Anticommutators of three-fermion operators for the Hubbard model on a graph of seven sites and nine bonds

The number of electrons is free. H is the hopping below for each spin, plus U(n↑ − ½)(n↓ − ½) on each site. Enclose the lowest eigenvalue E₀ for
  (a) the hopping (−3c₁†c₂ − 2c₂†c₃ − 3c₂†c₄ − 3c₂†c₅ − 2c₃†c₄ − 2c₃†c₅ − 3c₄†c₅ − 3c₄†c₆ − 3c₅†c₇ + h.c.), with U = 8, 8, 16, 8, 8, 8, 8 site by site
  (b) the hopping (−2c₁†c₂ − c₂†c₃ − 2c₂†c₄ − 2c₂†c₅ − c₃†c₄ − c₃†c₅ − 2c₄†c₅ − 2c₄†c₆ − 2c₅†c₇ + h.c.), with U = 16, 32, 16, 32, 32, 16, 16 site by site
  (c) the hopping (−4c₁†c₂ − 4c₂†c₃ − 2c₂†c₄ − 2c₂†c₅ − 4c₃†c₄ − 4c₃†c₅ − 2c₄†c₅ − 4c₄†c₆ − 4c₅†c₇ + h.c.), with U = 8
  (d) the hopping (−4c₁†c₂ − 4c₂†c₃ − c₂†c₄ − c₂†c₅ − 4c₃†c₄ − 4c₃†c₅ − c₄†c₅ − 4c₄†c₆ − 4c₅†c₇ + h.c.), with U = 8

Bounds are rounded outwards (lower ones down, upper ones up). Percentages come from the rounded numbers as printed.

(a) For the annihilator χ of one site and spin, let ζ = 2n − 1 for the opposite spin there. Let η be (U/8)ζχ plus each neighbour's annihilator times a share of that bond's hopping. Then η†η + ηη† is the number r², the sum of the squared coefficients. With A = rχ + η and B = rχ − η, A†A + BB† = 2r(r + K), where K is the site's shares of the bonds plus half its interaction. So K ≥ −r. Take
  at c₁, η = ζc₁ − c₂, r² = 1 + 1 = 2
  at c₂, η = ζc₂ − 2c₁ − c₃ − (3/2)c₄ − (3/2)c₅, r² = 1 + 4 + 1 + 9/4 + 9/4 = 21/2
  at c₃, η = 2ζc₃ − c₂ − c₄ − c₅, r² = 4 + 1 + 1 + 1 = 7
  at c₄, η = ζc₄ − (3/2)c₂ − c₃ − (3/2)c₅ − 2c₆, r² = 1 + 9/4 + 1 + 9/4 + 4 = 21/2
  at c₅, η = ζc₅ − (3/2)c₂ − c₃ − (3/2)c₄ − 2c₇, r² = 1 + 9/4 + 1 + 9/4 + 4 = 21/2
  at c₆, η = ζc₆ − c₄, r² = 1 + 1 = 2
  at c₇, η = ζc₇ − c₅, r² = 1 + 1 = 2
Each bond's two shares add up to its hopping, so H is the sum of the K over sites and spins, and E₀ ≥ −2(√2 + √42/2 + √7 + √42/2 + √42/2 + √2 + √2) = −6√2 − 2√7 − 3√42 ≥ −33.2191.

For an upper bound, use a product of dimers, between which hopping has mean 0. A dimer with hopping t and repulsions U and U′ has the ground-state energy −√(4t² + (U + U′)²/16), and a lone electron has −U/4. Take the dimers 1–2, 4–6 and 5–7, and one electron on each remaining site. Then E₀ ≤ −√(36 + 16) − √(36 + 16) − √(36 + 16) − 4 = −4 − 6√13 ≤ −25.6333.

Hence −33.2191 ≤ E₀ ≤ −25.6333, a gap of 79% of the trial energy's depth below the level of separate atoms (at −16).

(b) Take
  at c₁, η = 2ζc₁ − (1/2)c₂, r² = 4 + 1/4 = 17/4
  at c₂, η = 4ζc₂ − (3/2)c₁ − (1/2)c₃ − c₄ − c₅, r² = 16 + 9/4 + 1/4 + 1 + 1 = 41/2
  at c₃, η = 2ζc₃ − (1/2)c₂ − (1/2)c₄ − (1/2)c₅, r² = 4 + 1/4 + 1/4 + 1/4 = 19/4
  at c₄, η = 4ζc₄ − c₂ − (1/2)c₃ − c₅ − (3/2)c₆, r² = 16 + 1 + 1/4 + 1 + 9/4 = 41/2
  at c₅, η = 4ζc₅ − c₂ − (1/2)c₃ − c₄ − (3/2)c₇, r² = 16 + 1 + 1/4 + 1 + 9/4 = 41/2
  at c₆, η = 2ζc₆ − (1/2)c₄, r² = 4 + 1/4 = 17/4
  at c₇, η = 2ζc₇ − (1/2)c₅, r² = 4 + 1/4 = 17/4
So E₀ ≥ −2(√17/2 + √82/2 + √19/2 + √82/2 + √82/2 + √17/2 + √17/2) = −3√17 − √19 − 3√82 ≥ −43.8944.

Take the dimers 1–2, 4–6 and 5–7, and one electron on each remaining site. Then E₀ ≤ −√(16 + 144) − √(16 + 144) − √(16 + 144) − 4 = −4 − 12√10 ≤ −41.9473.

Hence −43.8944 ≤ E₀ ≤ −41.9473, a gap of 100% of the trial energy's depth below the level of separate atoms (at −40).

(c) Take
  at c₁, η = ζc₁ − c₂, r² = 1 + 1 = 2
  at c₂, η = ζc₂ − 3c₁ − 2c₃ − c₄ − c₅, r² = 1 + 9 + 4 + 1 + 1 = 16
  at c₃, η = ζc₃ − 2c₂ − 2c₄ − 2c₅, r² = 1 + 4 + 4 + 4 = 13
  at c₄, η = ζc₄ − c₂ − 2c₃ − c₅ − 3c₆, r² = 1 + 1 + 4 + 1 + 9 = 16
  at c₅, η = ζc₅ − c₂ − 2c₃ − c₄ − 3c₇, r² = 1 + 1 + 4 + 1 + 9 = 16
  at c₆, η = ζc₆ − c₄, r² = 1 + 1 = 2
  at c₇, η = ζc₇ − c₅, r² = 1 + 1 = 2
So E₀ ≥ −2(√2 + 4 + √13 + 4 + 4 + √2 + √2) = −24 − 6√2 − 2√13 ≥ −39.6964.

Take the dimers 2–3, 4–6 and 5–7, and one electron on each remaining site. Then E₀ ≤ −√(64 + 16) − √(64 + 16) − √(64 + 16) − 2 = −2 − 12√5 ≤ −28.8328.

Hence −39.6964 ≤ E₀ ≤ −28.8328, a gap of 73% of the trial energy's depth below the level of separate atoms (at −14).

(d) Take
  at c₁, η = ζc₁ − c₂, r² = 1 + 1 = 2
  at c₂, η = ζc₂ − 3c₁ − 2c₃ − (1/2)c₄ − (1/2)c₅, r² = 1 + 9 + 4 + 1/4 + 1/4 = 29/2
  at c₃, η = ζc₃ − 2c₂ − 2c₄ − 2c₅, r² = 1 + 4 + 4 + 4 = 13
  at c₄, η = ζc₄ − (1/2)c₂ − 2c₃ − (1/2)c₅ − 3c₆, r² = 1 + 1/4 + 4 + 1/4 + 9 = 29/2
  at c₅, η = ζc₅ − (1/2)c₂ − 2c₃ − (1/2)c₄ − 3c₇, r² = 1 + 1/4 + 4 + 1/4 + 9 = 29/2
  at c₆, η = ζc₆ − c₄, r² = 1 + 1 = 2
  at c₇, η = ζc₇ − c₅, r² = 1 + 1 = 2
So E₀ ≥ −2(√2 + √58/2 + √13 + √58/2 + √58/2 + √2 + √2) = −6√2 − 2√13 − 3√58 ≥ −38.5438.

Take the dimers 2–3, 4–6 and 5–7, and one electron on each remaining site. Then E₀ ≤ −√(64 + 16) − √(64 + 16) − √(64 + 16) − 2 = −2 − 12√5 ≤ −28.8328.

Hence −38.5438 ≤ E₀ ≤ −28.8328, a gap of 65% of the trial energy's depth below the level of separate atoms (at −14).